Squares of differential operators for a quartic dispersion

(a) On the line, with p = −i d/dx, let H = p⁴ + x⁴ + (1/2)x². Enclose E₀, the infimum of ⟨H⟩.
(b) As in (a), with H = p⁴ + x⁴ + 2x².
(c) As in (a), with H = p⁴ + x⁴ + 6x².

Bounds are rounded outwards (lower ones down, upper ones up). Gaps and percentages come from the rounded numbers as printed.

(a) H is real, so take ψ real. Products are reduced by parts: ∫fψψ′ = −½∫f′ψ², ∫fψ′ψ″ = −½∫f′ψ′² and ∫fψψ″ = ∫(½f″ψ² − fψ′²).

The squares
  ‖ψ″ + (1/2)ψ‖² = ⟨p⁴ − p² + 1/4⟩
  ‖x²ψ − (1/4)ψ‖² = ⟨x⁴ − (1/2)x² + 1/16⟩
  ‖ψ′ + xψ‖² = ⟨p² + x² − 1⟩
add up to ⟨H − 11/16⟩, so E₀ ≥ 11/16 > 0.687.

Mixing xψ′ into the squares does better:
  ‖ψ″ + x²ψ + (7/5)xψ′ + (18/25)ψ‖² = ⟨p⁴ − (1/25)px²p − (71/25)p² + x⁴ − (69/25)x² + 944/625⟩
  (1/25)‖xψ′ + (4/5)ψ‖² = ⟨(1/25)px²p − 4/625⟩
  (71/25)‖ψ′ + (76/71)xψ‖² = ⟨(71/25)p² + (5776/1775)x² − 76/25⟩
  (21/3550)‖xψ‖² = ⟨(21/3550)x²⟩
These add up to ⟨H − 192/125⟩, so E₀ ≥ 192/125 = 1.536.

The state e^(−x²/2) has ⟨p⁴⟩ = 3/4, ⟨x⁴⟩ = 3/4 and ⟨x²⟩ = 1/2, so E₀ ≤ 3/4 + 3/4 + 1/4 = 7/4 = 1.75.

The state (1 − x²/8)e^(−3x²/8) has ⟨p⁴⟩ = 2115/2624, ⟨x⁴⟩ = 236/369 and ⟨x²⟩ = 58/123, so E₀ ≤ 2115/2624 + 236/369 + 29/123 = 39707/23616 < 1.682.

So 1.536 ≤ E₀ ≤ 1.682, a gap of 8.9% of the height above the least value of H's Weyl symbol (1.64). Numerically (uncertified) E₀ ≈ 1.6446. On the same scale the lower bounds 0.687 and 1.536 miss it by 58% and 6.6%, and the upper bounds 1.750 and 1.682 by 6.4% and 2.3%.

(b) The squares
  ‖ψ″ + (3/5)ψ‖² = ⟨p⁴ − (6/5)p² + 9/25⟩
  ‖x²ψ − (2/5)ψ‖² = ⟨x⁴ − (4/5)x² + 4/25⟩
  (6/5)‖ψ′ + (3/2)xψ‖² = ⟨(6/5)p² + (27/10)x² − 9/5⟩
  (1/10)‖xψ‖² = ⟨(1/10)x²⟩
add up to ⟨H − 32/25⟩, so E₀ ≥ 32/25 = 1.28.

Mixing xψ′ into the squares does better:
  ‖ψ″ + x²ψ + (7/5)xψ′ + (9/10)ψ‖² = ⟨p⁴ − (1/25)px²p − (16/5)p² + x⁴ − (12/5)x² + 31/20⟩
  (1/25)‖xψ′ − (1/4)ψ‖² = ⟨(1/25)px²p + 1/80⟩
  (16/5)‖ψ′ + (75/64)xψ‖² = ⟨(16/5)p² + (1125/256)x² − 15/4⟩
  (7/1280)‖xψ‖² = ⟨(7/1280)x²⟩
These add up to ⟨H − 35/16⟩, so E₀ ≥ 35/16 > 2.187.

The state e^(−5x²/8) has ⟨p⁴⟩ = 75/64, ⟨x⁴⟩ = 12/25 and ⟨x²⟩ = 2/5, so E₀ ≤ 75/64 + 12/25 + 4/5 = 3923/1600 < 2.452.

The state (1 − x²/6)e^(−5x²/12) has ⟨p⁴⟩ = 4475/3984, ⟨x⁴⟩ = 189/415 and ⟨x²⟩ = 33/83, so E₀ ≤ 4475/3984 + 189/415 + 66/83 = 47287/19920 < 2.374.

So 2.187 ≤ E₀ ≤ 2.374, a gap of 8.0% of the height above the least value of H's Weyl symbol (2.33). Numerically (uncertified) E₀ ≈ 2.3303. On the same scale the lower bounds 1.280 and 2.187 miss it by 45% and 6.2%, and the upper bounds 2.452 and 2.374 by 5.2% and 1.9%.

(c) The squares
  ‖ψ″ + ψ‖² = ⟨p⁴ − 2p² + 1⟩
  ‖x²ψ − (1/4)ψ‖² = ⟨x⁴ − (1/2)x² + 1/16⟩
  2‖ψ′ + (7/4)xψ‖² = ⟨2p² + (49/8)x² − 7/2⟩
  (3/8)‖xψ‖² = ⟨(3/8)x²⟩
add up to ⟨H − 39/16⟩, so E₀ ≥ 39/16 > 2.437.

Mixing xψ′ into the squares does better:
  ‖ψ″ + x²ψ + (7/5)xψ′ + (23/20)ψ‖² = ⟨p⁴ − (1/25)px²p − (37/10)p² + x⁴ − (19/10)x² + 137/80⟩
  (1/25)‖xψ′ − (1/4)ψ‖² = ⟨(1/25)px²p + 1/80⟩
  (37/10)‖ψ′ + (54/37)xψ‖² = ⟨(37/10)p² + (1458/185)x² − 27/5⟩
  (7/370)‖xψ‖² = ⟨(7/370)x²⟩
These add up to ⟨H − 147/40⟩, so E₀ ≥ 147/40 = 3.675.

The state e^(−3x²/4) has ⟨p⁴⟩ = 27/16, ⟨x⁴⟩ = 1/3 and ⟨x²⟩ = 1/3, so E₀ ≤ 27/16 + 1/3 + 2 = 193/48 < 4.021.

The state (1 − x²/6)e^(−x²/2) has ⟨p⁴⟩ = 235/164, ⟨x⁴⟩ = 59/164 and ⟨x²⟩ = 29/82, so E₀ ≤ 235/164 + 59/164 + 87/41 = 321/82 < 3.915.

So 3.675 ≤ E₀ ≤ 3.915, a gap of 6.2% of the height above the least value of H's Weyl symbol (3.89). Numerically (uncertified) E₀ ≈ 3.8853. On the same scale the lower bounds 2.437 and 3.675 miss it by 37% and 5.4%, and the upper bounds 4.021 and 3.915 by 3.5% and 0.76%.